Order of two Bloch levels at M in a hexagonal lattice with space group P31c

A particle in the infinite continuum has H = −∇² + V, with

V = 0.1 C₁ + 0.1 C₂ + 0.1 C₃ + 0.1 C₄
C₁ = cos x + cos y + cos(x − y)
C₂ = [sin x − sin y − sin(x − y)] sin z
C₃ = sin 2z
C₄ = sin(2x − y) − sin(x − 2y) − sin(x + y)

The coordinates are the phases bᵢ·r of the cell's reciprocal basis, so ∇² = ∂x² + ∂x∂y + ∂y² + 0.5∂z², with energies in units of ħ²b₁²/2m. Reciprocal vectors G = (h, j, l) have integer entries, and |G|² = h² + hj + j² + 0.5l².

At Bloch vector k = (1/2, 0, 0), sector A is odd under (x, y, z) → (−x, −x + y, z + π). Sector B is even under (−x, −x + y, z + π). Bound their lowest levels, E_A and E_B, and Δ = E_B − E_A.

Bounds are rounded outwards (lower ones down, upper ones up), and each term in a sum's upper bound is rounded up. Percentages and bounds on Δ come from the printed numbers.

Term by term V ≥ −(0.1×3 + 0.1×3 + 0.1×1 + 0.1×3) = −1, and subdividing the cell proves V ≥ v = −0.463.

Sector A has symmetrized waves of kinetic energy 0.25, 0.75, 0.75, …, of which 13 are needed.

function | kinetic energy t | mean square
f₁ = sin(x/2) | 0.25 | 1/2
f₂ = cos(x/2) sin z | 0.75 | 1/4
f₃ = sin(x/2 − y + z) | 1.25 | 1/2
f₄ = sin(x/2 − y − z) | 1.25 | 1/2
f₅ = cos(3x/2 − y) − cos(x/2 + y) | 1.75 | 1
f₆ = sin(3x/2 − y) + sin(x/2 + y) | 1.75 | 1
f₇ = sin(3x/2) | 2.25 | 1/2
f₈ = sin(3x/2 − y + z) − sin(x/2 + y − z) | 2.25 | 1
f₉ = sin(3x/2 − y − z) − sin(x/2 + y + z) | 2.25 | 1
f₁₀ = sin(x/2) sin 2z | 2.25 | 1/4
f₁₁ = cos(3x/2) sin z | 2.75 | 1/4
f₁₂ = cos(3x/2 − 2y) − cos(x/2 − 2y) | 3.25 | 1
f₁₃ = cos(5x/2 − y) − cos(3x/2 + y) | 4.75 | 1

C₁f₁ = −(1/2) f₁ + (1/2) f₆ + (1/2) f₇
C₂f₁ = (1/2) f₂ − (1/2) f₃ + (1/2) f₄ + (1/4) f₈ − (1/4) f₉ − (1/2) f₁₁
C₃f₁ = f₁₀
C₄f₁ = (1/2) f₅ + (1/2) f₁₂ − (1/2) f₁₃
Vf₁ = −0.05 f₁ + 0.05 f₂ − 0.05 f₃ + 0.05 f₄ + 0.05 f₅ + 0.05 f₆ + 0.05 f₇ + 0.025 f₈ − 0.025 f₉ + 0.1 f₁₀ − 0.05 f₁₁ + 0.05 f₁₂ − 0.05 f₁₃

So f₁ has energy θ = 0.25 − 0.05 = 0.2, and squared couplings (after normalization) w₂ = 0.05²/2 = 0.00125, w₃ = 0.05² = 0.0025, w₄ = 0.05² = 0.0025, w₅ = 0.05²×2 = 0.005, w₆ = 0.05²×2 = 0.005, w₇ = 0.05² = 0.0025, w₈ = 0.025²×2 = 0.00125, w₉ = 0.025²×2 = 0.00125, w₁₀ = 0.1²/2 = 0.005, w₁₁ = 0.05²/2 = 0.00125, w₁₂ = 0.05²×2 = 0.005 and w₁₃ = 0.05²×2 = 0.005. W = V − v is nonnegative with mean 0.413 in f₁, so Cauchy–Schwarz gives W ≥ |Wf₁⟩⟨Wf₁|/⟨f₁, Wf₁⟩ (Aronszajn). This rank-one term lifts the lowest level of −∇² + v from −0.213 to at least E, for any E between that and the next level, 0.287, at which Σ w/(t + v − E) ≤ 0.413²/(E + 0.213) − 0.413. At E = 0.165 the left side is 0.00125/0.122 + 0.005/0.622 + 0.01/1.122 + 0.01/1.622 + 0.00125/2.122 + 0.005/2.622 + 0.005/4.122 ≤ 0.0103 + 0.0081 + 0.0090 + 0.0062 + 0.0006 + 0.0020 + 0.0013 = 0.0375 and the right is at least 0.0382, so E_A ≥ 0.165. V averages 0 in f₅, so f₁ + u f₅ has energy (0.2 + 0.2 u + 3.5 u²)/(1 + 2 u²), and u = −0.032 gives E_A ≤ 0.197.

Sector B starts at t = 0.25, 0.75, 0.75, …, of which twelve are needed.

function | t | mean square
g₁ = cos(x/2) | 0.25 | 1/2
g₂ = sin(x/2) sin z | 0.75 | 1/4
g₃ = cos(x/2 − y) | 0.75 | 1/2
g₄ = cos(3x/2 − y) + cos(x/2 + y) | 1.75 | 1
g₅ = sin(3x/2 − y) − sin(x/2 + y) | 1.75 | 1
g₆ = cos(3x/2) | 2.25 | 1/2
g₇ = cos(3x/2 − y + z) − cos(x/2 + y − z) | 2.25 | 1
g₈ = cos(3x/2 − y − z) − cos(x/2 + y + z) | 2.25 | 1
g₉ = cos(x/2) sin 2z | 2.25 | 1/4
g₁₀ = sin(3x/2) sin z | 2.75 | 1/4
g₁₁ = sin(3x/2 − 2y) + sin(x/2 − 2y) | 3.25 | 1
g₁₂ = sin(5x/2 − y) − sin(3x/2 + y) | 4.75 | 1

C₁g₁ = (1/2) g₁ + g₃ + (1/2) g₄ + (1/2) g₆
C₂g₁ = (1/2) g₂ + (1/4) g₇ − (1/4) g₈ + (1/2) g₁₀
C₃g₁ = g₉
C₄g₁ = (1/2) g₅ − (1/2) g₁₁ + (1/2) g₁₂
Vg₁ = 0.05 g₁ + 0.05 g₂ + 0.1 g₃ + 0.05 g₄ + 0.05 g₅ + 0.05 g₆ + 0.025 g₇ − 0.025 g₈ + 0.1 g₉ + 0.05 g₁₀ − 0.05 g₁₁ + 0.05 g₁₂

Here θ = 0.25 + 0.05 = 0.3, and w₂ = 0.05²/2 = 0.00125, w₃ = 0.1² = 0.01, w₄ = 0.05²×2 = 0.005, w₅ = 0.05²×2 = 0.005, w₆ = 0.05² = 0.0025, w₇ = 0.025²×2 = 0.00125, w₈ = 0.025²×2 = 0.00125, w₉ = 0.1²/2 = 0.005, w₁₀ = 0.05²/2 = 0.00125, w₁₁ = 0.05²×2 = 0.005 and w₁₂ = 0.05²×2 = 0.005. Now W has mean 0.513, and E = 0.19 lies between −0.213 and 0.287. The sum is 0.01125/0.097 + 0.01/1.097 + 0.01/1.597 + 0.00125/2.097 + 0.005/2.597 + 0.005/4.097 ≤ 0.116 + 0.010 + 0.007 + 0.001 + 0.002 + 0.002 = 0.138, against 0.513²/0.403 − 0.513 ≥ 0.14, so E_B ≥ 0.19. V averages 0 in g₃, so g₁ + u g₃ has energy (0.3 + 0.2 u + 0.75 u²)/(1 + u²), and u = −0.21 gives E_B ≤ 0.28.

So far −0.007 ≤ Δ ≤ 0.115, which leaves the order open. Now let P project on a sector's n functions of least kinetic energy, listed above or not. Ritz's upper bound ignores the rest. Schur's lower bound keeps the couplings to them, but lowers V to −0.463 among them. Aronszajn's lowers W = V + 0.463 ≥ 0 to WP(PWP)⁻¹PW, and also bounds the second level, which Temple's inequality needs.

sector | n | Ritz (upper) | Schur | Aronszajn | Temple | (upper − best lower)/splitting | time
A | 1 | 0.200 | 0.163 | 0.165 | −0.232 | 43% | 4 ms
A | 3 | 0.198 | 0.169 | 0.171 | 0.119 | 33% | 5 ms
A | 7 | 0.193 | 0.172 | 0.173 | 0.130 | 25% | 5 ms
A | 16 | 0.1808 | 0.1769 | 0.1769 | 0.1587 | 4.8% | 7 ms
A | 48 | 0.177443 | 0.177417 | 0.177417 | 0.177136 | 0.032% | 24 ms
A | 111 | 0.17741973 | 0.17741876 | 0.17741876 | 0.17740095 | 0.0012% | 56 ms
B | 1 | 0.30 | 0.17 | 0.19 | no bound | 136% | 5 ms
B | 5 | 0.273 | 0.254 | 0.255 | 0.183 | 22% | 6 ms
B | 14 | 0.2621 | 0.2577 | 0.2578 | 0.2273 | 5.3% | 6 ms
B | 32 | 0.2596 | 0.2583 | 0.2583 | 0.2455 | 1.6% | 9 ms
B | 75 | 0.2584353 | 0.2584303 | 0.2584303 | 0.2583140 | 0.0062% | 30 ms
B | 168 | 0.25843061 | 0.25843055 | 0.25843055 | 0.25842863 | 7.4×10⁻⁵% | 95 ms

Hence 0.08101082 ≤ Δ ≤ 0.08101185, and A is lower. Among all the levels at this k (uncertified), E_A is band 1 and E_B is band 2.

First-order perturbation theory gives Δ = 0.1. Second order gives 0.2 − 0.00125/0.5 − 0.005/1 − 0.01/1.5 − 0.01/2 − 0.00125/2.5 − 0.005/3 − 0.005/4.5 ≈ 0.17756 for A, which is provably too high, by about 0.17% of |Δ|. For B it gives 0.3 − 0.01125/0.5 − 0.01/1.5 − 0.01/2 − 0.00125/2.5 − 0.005/3 − 0.005/4.5 ≈ 0.26256, which is provably too high, by about 5.1% of |Δ|.

Against E_A ≈ 0.17742, at n = 7 the Ritz value, 0.19227, is 0.01485 too high and the Schur bound, 0.17250, is 0.00492 too low. The omitted part of the state has mean kinetic energy 2.2 and mean potential 0.01 (uncertified), where the bound assumes −0.463. Giving every omitted function the least of their kinetic energies, 1.75, makes the Schur bound 0.16345, which multiplies its error by 2.8. Using the floor −1 instead makes the Schur bound 0.15989, which multiplies its error by 3.6.